Testing whether energies add for a hindered plane rotor

(a) A plane rotor has H = −d²/dθ² + V with V = (1/2) cos 2θ − (1/2) cos 4θ, on 2π-periodic functions and in units of its rotational constant. E₀ is its lowest energy. The ground state has no node, so work among states even in θ. With c = cos θ ∈ [−1, 1], V = −4c⁴ + 5c² − 1. Let e₁ and e₂ be the corresponding energies with V replaced by V₁ = −4c⁴ and by V₂ = 5c² − 1. Prove or refute the claim E₀ ≥ e₁ + e₂.
(b) As in (a), with V = (1/2) cos 2θ − cos 4θ (which becomes −8c⁴ + 9c² − 3/2), V₁ = −8c⁴ and V₂ = 9c² − 3/2.
(c) As in (a), with V = (1/2) cos 2θ − 4 cos 4θ (which becomes −32c⁴ + 33c² − 9/2), V₁ = −32c⁴ and V₂ = 33c² − 9/2.

Bounds are rounded outwards (lower ones down, upper ones up). Percentages and bounds on e₁ + e₂ come from the rounded numbers as printed.

(a) Adding the two Hamiltonians counts the kinetic energy twice, so the claim is not automatic. For real W(θ), integrating ‖ψ′ + Wψ‖² by parts gives H = A†A + U, with A = d/dθ + W and U = V + W′ − W². As A†A ≥ 0, H ≥ inf U, and a number lies under U if the difference can be written with no negative term.

For V₁. Take ψ = 1 + 2c², so that ψ′ = −4c sin θ. Averaging over the normalized measure, ⟨cⁿ⁺²⟩/⟨cⁿ⟩ = (n + 1)/(n + 2) and odd moments vanish, so ⟨c²⟩ = 1/2, ⟨c⁴⟩ = 3/8, ⟨c⁶⟩ = 5/16 and ⟨c⁸⟩ = 35/128. Then
  norm = ⟨4c⁴ + 4c² + 1⟩ = 3/2 + 2 + 1 = 9/2
  kinetic = ⟨−16c⁴ + 16c²⟩ = −6 + 8 = 2
  potential = ⟨−16c⁸ − 16c⁶ − 4c⁴⟩ = −35/8 − 5 − 3/2 = −87/8
and e₁ ≤ (2 − 87/8)/(9/2) = −71/36 < −1.97.

For V₂. Take ψ = 1 − 2c²/3, so that ψ′ = (4c/3) sin θ. Averaging over the normalized measure, ⟨cⁿ⁺²⟩/⟨cⁿ⟩ = (n + 1)/(n + 2) and odd moments vanish, so ⟨c²⟩ = 1/2, ⟨c⁴⟩ = 3/8 and ⟨c⁶⟩ = 5/16. Then
  norm = ⟨4c⁴/9 − 4c²/3 + 1⟩ = 1/6 − 2/3 + 1 = 1/2
  kinetic = ⟨−16c⁴/9 + 16c²/9⟩ = −2/3 + 8/9 = 2/9
  potential = ⟨20c⁶/9 − 64c⁴/9 + 19c²/3 − 1⟩ = 25/36 − 8/3 + 19/6 − 1 = 7/36
and e₂ ≤ (2/9 + 7/36)/(1/2) = 5/6 < 0.84.

For V. With W = ac sin θ, U = (a² − 4)c⁴ + (−a² + 2a + 5)c² − a − 1, and inf U is largest near a = −0.500. For W = −(c/2) sin θ,
  W′ = 1/2 − c² and W² = c²/4 − c⁴/4
  U = −15c⁴/4 + 15c²/4 − 1/2
  U + 1/2 = 15c²/4 − 15c⁴/4 = (15/4)c²(1 − c²) ≥ 0
so E₀ ≥ −1/2 = −0.5.

So e₁ + e₂ ≤ −1.13 < −0.50 ≤ E₀, and the claim is true here. Numerically (uncertified) e₁ ≈ −2.000, e₂ ≈ 0.819 and E₀ ≈ −0.042, so the sum is off by 119% of the zero-point energy (0.958).

(b) For V₁. Take ψ = 1 + 7c², so that ψ′ = −14c sin θ. Averaging over the normalized measure, ⟨cⁿ⁺²⟩/⟨cⁿ⟩ = (n + 1)/(n + 2) and odd moments vanish, so ⟨c²⟩ = 1/2, ⟨c⁴⟩ = 3/8, ⟨c⁶⟩ = 5/16 and ⟨c⁸⟩ = 35/128. Then
  norm = ⟨49c⁴ + 14c² + 1⟩ = 147/8 + 7 + 1 = 211/8
  kinetic = ⟨−196c⁴ + 196c²⟩ = −147/2 + 98 = 49/2
  potential = ⟨−392c⁸ − 112c⁶ − 8c⁴⟩ = −1715/16 − 35 − 3 = −2323/16
and e₁ ≤ (49/2 − 2323/16)/(211/8) = −1931/422 < −4.57.

For V₂. Take ψ = 1 − 4c²/5, so that ψ′ = (8c/5) sin θ. Averaging over the normalized measure, ⟨cⁿ⁺²⟩/⟨cⁿ⟩ = (n + 1)/(n + 2) and odd moments vanish, so ⟨c²⟩ = 1/2, ⟨c⁴⟩ = 3/8 and ⟨c⁶⟩ = 5/16. Then
  norm = ⟨16c⁴/25 − 8c²/5 + 1⟩ = 6/25 − 4/5 + 1 = 11/25
  kinetic = ⟨−64c⁴/25 + 64c²/25⟩ = −24/25 + 32/25 = 8/25
  potential = ⟨144c⁶/25 − 384c⁴/25 + 57c²/5 − 3/2⟩ = 9/5 − 144/25 + 57/10 − 3/2 = 6/25
and e₂ ≤ (8/25 + 6/25)/(11/25) = 14/11 < 1.28.

For V. With W = ac sin θ, U = (a² − 8)c⁴ + (−a² + 2a + 9)c² − a − 3/2, and inf U is largest near a = −0.500. For W = −(c/2) sin θ,
  W′ = 1/2 − c² and W² = c²/4 − c⁴/4
  U = −31c⁴/4 + 31c²/4 − 1
  U + 1 = 31c²/4 − 31c⁴/4 = (31/4)c²(1 − c²) ≥ 0
so E₀ ≥ −1.

So e₁ + e₂ ≤ −3.29 < −1.00 ≤ E₀, and the claim is true here. Numerically (uncertified) e₁ ≈ −4.726, e₂ ≈ 1.173 and E₀ ≈ −0.069, so the sum is off by 244% of the zero-point energy (1.43).

(c) For V₁. Take ψ = 1 + 59c², so that ψ′ = −118c sin θ. Averaging over the normalized measure, ⟨cⁿ⁺²⟩/⟨cⁿ⟩ = (n + 1)/(n + 2) and odd moments vanish, so ⟨c²⟩ = 1/2, ⟨c⁴⟩ = 3/8, ⟨c⁶⟩ = 5/16 and ⟨c⁸⟩ = 35/128. Then
  norm = ⟨3481c⁴ + 118c² + 1⟩ = 10443/8 + 59 + 1 = 10923/8
  kinetic = ⟨−13924c⁴ + 13924c²⟩ = −10443/2 + 6962 = 3481/2
  potential = ⟨−111392c⁸ − 3776c⁶ − 32c⁴⟩ = −121835/4 − 1180 − 12 = −126603/4
and e₁ ≤ (3481/2 − 126603/4)/(10923/8) < −21.90.

For V₂. Take ψ = 1 − c², so that ψ′ = 2c sin θ. Averaging over the normalized measure, ⟨cⁿ⁺²⟩/⟨cⁿ⟩ = (n + 1)/(n + 2) and odd moments vanish, so ⟨c²⟩ = 1/2, ⟨c⁴⟩ = 3/8 and ⟨c⁶⟩ = 5/16. Then
  norm = ⟨c⁴ − 2c² + 1⟩ = 3/8 − 1 + 1 = 3/8
  kinetic = ⟨−4c⁴ + 4c²⟩ = −3/2 + 2 = 1/2
  potential = ⟨33c⁶ − 141c⁴/2 + 42c² − 9/2⟩ = 165/16 − 423/16 + 21 − 9/2 = 3/8
and e₂ ≤ (1/2 + 3/8)/(3/8) = 7/3 < 2.34.

For V. With W = ac sin θ, U = (a² − 32)c⁴ + (−a² + 2a + 33)c² − a − 9/2, and inf U is largest near a = −0.500. For W = −c sin θ,
  W′ = 1 − 2c² and W² = c² − c⁴
  U = −31c⁴ + 30c² − 7/2
  U + 9/2 = −31c⁴ + 30c² + 1 = (1 − c²)(31c² + 1) ≥ 0
so E₀ ≥ −9/2 = −4.5.

So e₁ + e₂ ≤ −19.56 < −4.50 ≤ E₀, and the claim is true here. Numerically (uncertified) e₁ ≈ −24.653, e₂ ≈ 0.981 and E₀ ≈ −0.551, so the sum is off by 585% of the zero-point energy (3.95).